Proving the ground-state spin of a dimer of σ-, π- and δ-bonded ions with seven electrons as the crystal field varies

The cluster has eight orbitals and seven electrons, with model parameters in eV:
- ion A: orbitals σ, π, π′ and δ at ε = 0, with π, π′ and δ raised by 0.5; U = 3, J = 0.7
- ion B: orbitals σ, π, π′ and δ at ε = −1, with π, π′ and δ raised by 0.5; U = 3, J = 0.7
Each atom has Σ εᵢnᵢ + U Σ nᵢ↑nᵢ↓, plus Kanamori's (U − 5J/2)nᵢnⱼ − 2J Sᵢ·Sⱼ + J(c†ᵢ↑c†ᵢ↓cⱼ↓cⱼ↑ + h.c.) for each pair of its orbitals. The hopping −t Σσ (c†ᵢσ cⱼσ + h.c.) has t = 1.2 for A(σ)–B(σ); t = 0.6 for A(π)–B(π) and A(π′)–B(π′); t = 0.15 for A(δ)–B(δ).

Let H(λ) be this Hamiltonian with λ eV added to the levels of A(π′) and B(π′). E(S) is the finite model's lowest energy with seven electrons and total spin S. Which spin is lowest at each point of 2 ≤ λ ≤ 5?

Lower bounds are rounded down, intervals where the spin is proved are rounded inwards, and those that contain a crossing outwards. Percentages come from the printed intervals.

Values on a grid prove nothing in between, but each E is a minimum of functions linear in λ, and so is concave. It therefore lies above the chord through any two lower bounds, between their points, and below the straight line ⟨H(λ)⟩ of any one trial state, whose slope is that state's occupation of the raised orbitals. The lower bounds below come from verified Cholesky factorizations (the numbers of multiplets are 2352 for S = 1/2 and 1344 for S = 3/2; 18 s in all), and the lines from the lowest state at each point, rounded upwards.

λ | E(1/2) ≥ | line above E(1/2) | E(3/2) ≥ | line above E(3/2) | other spins ≥
2 | 7.5388 | 5.5369 + 1.001λ | 7.6250 | 5.6232 + 1.001λ | 7.8449
3 | 8.5396 | 5.5377 + 1.0007λ | 8.6257 | 5.6239 + 1.0007λ | 8.7381
3.14 | 8.6797 | 5.5378 + 1.0007λ | 8.6916 | 8.6421 + 0.0159λ | 8.7402
3.2 | 8.7398 | 5.5378 + 1.0007λ | 8.6926 | 8.6436 + 0.0154λ | 8.7411
3.5 | 8.7724 | 8.724 + 0.0139λ | 8.6969 | 8.6505 + 0.0133λ | 8.7451
4 | 8.7786 | 8.7345 + 0.0111λ | 8.7028 | 8.6603 + 0.0107λ | 8.7507
5 | 8.7878 | 8.7501 + 0.0076λ | 8.7116 | 8.6752 + 0.0074λ | 8.7590

The lines above E(3/2) from λ = 4 and 5 meet at λ ≈ 4.515, at a height of 8.7086. The nearest rival chord, under the other spins, is at 8.7550 there and clears both ends too, so S = 3/2 on that whole interval. Between λ = 3.14 and 3.2, the chord under E(3/2) minus the line 5.5378 + 1.0007λ above E(1/2) goes from 0.011602 to −0.04744, which gives S = 1/2 from 3.14 up to 3.15179. Between λ = 3.2 and 3.14, the chord under E(1/2) minus the line 8.6436 + 0.0154λ above E(3/2) goes from 0.04692 to −0.012256, which gives S = 3/2 from 3.2 down to 3.15243. The points were chosen one at a time, each near the middle of a long stretch that was still open. Using every interval's chords and the lines from its two ends, they decide this much:

point added | proved | share of the range left open
2 and 5 | S = 1/2 on (2, 2.13); S = 3/2 on (4.85, 5) | 91%
4 | S = 1/2 on (2, 2.18); S = 3/2 on (3.9, 5) | 57%
3 | S = 1/2 on (2, 3.09); S = 3/2 on (3.67, 5) | 19%
3.5 | S = 1/2 on (2, 3.1); S = 3/2 on (3.34, 5) | 8.0%
3.2 | S = 1/2 on (2, 3.128); S = 3/2 on (3.153, 5) | 0.83%
3.14 | S = 1/2 on (2, 3.15179); S = 3/2 on (3.15243, 5) | 0.021%

The doublet and the quartet cross somewhere in 3.15179 ≤ λ ≤ 3.15243. At λ = 3.14 their lines' slopes are 1.0007 and 0.0159, so raising λ favours the quartet.